First stop band for sound in a laminate of two layers

Longitudinal waves cross an infinite laminate of period 1, obeying −(p u′)′ = λ w u with λ = (2πν)². Its layers have thicknesses d = 0.1 and 0.9, moduli p = 20 and 1, and densities w = 1.5 and 3. Bound the frequencies ν₁ and ν₂ at the edges of the first gap.

Bounds are rounded outwards (lower ones down, upper ones up). Percentages come from the printed numbers, and those after “at least” are rounded down.

The edges are the two lowest antiperiodic eigenvalues λⱼ = 1/xⱼ, and by Hadamard's theorem the period's transfer matrix has (2 + tr T)/4 = Π(1 − λxⱼ). A layer with r = d/p, m = wd and φ² = λrm multiplies (u, pu′) by [[cos φ, r sin φ/φ], [−λm sin φ/φ, cos φ]]. The running product T is a power series with exact rational coefficients, shown here cut short and rounded:

through layer | r | m | T₁₁ | T₁₂ | T₂₁ | T₂₂
1 | 0.005 | 0.15 | 1 − 0.000375λ + 2.3438×10⁻⁸λ² | 0.005 − 6.2500×10⁻⁷λ | −0.15λ + 1.8750×10⁻⁵λ² | 1 − 0.000375λ + 2.3438×10⁻⁸λ²
2 | 0.9 | 2.7 | 1 − 1.3504λ + 0.30119λ² | 0.905 − 0.37091λ | −2.85λ + 1.2768λ² | 1 − 1.2289λ + 0.25196λ²

The full, unrounded product has
(2 + tr T)/4 ≈ 1 − 0.6448125 λ + 0.138287 λ² − 0.0118394 λ³ + 0.000542052 λ⁴ − 1.54173×10⁻⁵ λ⁵ + …

The xⱼ are the Green's operator's eigenvalues, all positive, and Newton's identities give its traces sₙ = Σ xⱼⁿ:
s₁ = Σr Σm/4 = 0.905×2.85/4 = 0.6448125
s₂ ≈ 0.6448125 s₁ − 0.138287 × 2 ≈ 0.139209
s₃ ≈ 0.6448125 s₂ − 0.138287 s₁ + 0.0118394 × 3 ≈ 0.0361127
s₄ ≈ 0.6448125 s₃ − 0.138287 s₂ + 0.0118394 s₁ − 0.000542052 × 4 ≈ 0.00950111
s₅ ≈ 0.6448125 s₄ − 0.138287 s₃ + 0.0118394 s₂ − 0.000542052 s₁ + 1.54173×10⁻⁵ × 5 ≈ 0.00250823

Since x₁ ≤ s₁, ν₁ ≥ 0.198 (Lyapunov, Krein). The ratio sₙ/sₙ₋₁ bounds x₁ from below, being a weighted mean of the xⱼ. Likewise the roots of (s₃ − xs₂)(s₅ − xs₄) = (s₄ − xs₃)² are Ritz values, and bound x₁ and x₂ from below. From these s₂ to s₅, x² − 0.32720x + 0.016630 ≈ 0, so x₁ ≥ 0.26427 and x₂ ≥ 0.0629. Each leaves less of s₅ for the other: x₁⁵ + x₂⁵ ≤ s₅, with x₂ ≤ x₁, gives x₁ ≤ 0.30189 and x₂ ≤ 0.262. The exact traces confirm all four. Without rounding, in terms of ν = 1/(2π√x), and ending at other traces, against a true gap of about 0.015076 (uncertified, from the roots of 2 + tr T):

last trace | ν₁ | ν₂ | share of the gap proved
1 | ≥ 0.198 | ≥ 0.280 | none
2 | [0.260, 0.343] | ≥ 0.309 | none
3 | [0.276, 0.313] | ≥ 0.310 | none
4 | [0.284, 0.311] | [0.311, 1.187] | none
5 | [0.289, 0.310] | [0.311, 0.635] | 6.63%
6 | [0.294, 0.309] | [0.312, 0.376] | 19.9%
7 | [0.3016, 0.3059] | [0.3155, 0.3247] | 63.7%
8 | [0.30364, 0.30418] | [0.3183, 0.3196] | 93.7%
9 | [0.303873, 0.303931] | [0.31890, 0.31905] | 99.3%

Nine traces take 9 ms and forbid 0.303931 < ν < 0.31890, a band 4.8% as wide as its central frequency. By their upper bounds, the two edges supply at least 42% and 38% of s₁, and 57% and 42% of s₃. The travel time is Σ√(rm) ≈ 0.0274 + 1.56, so Bragg's condition gives ν ≈ 0.315, inside the gap.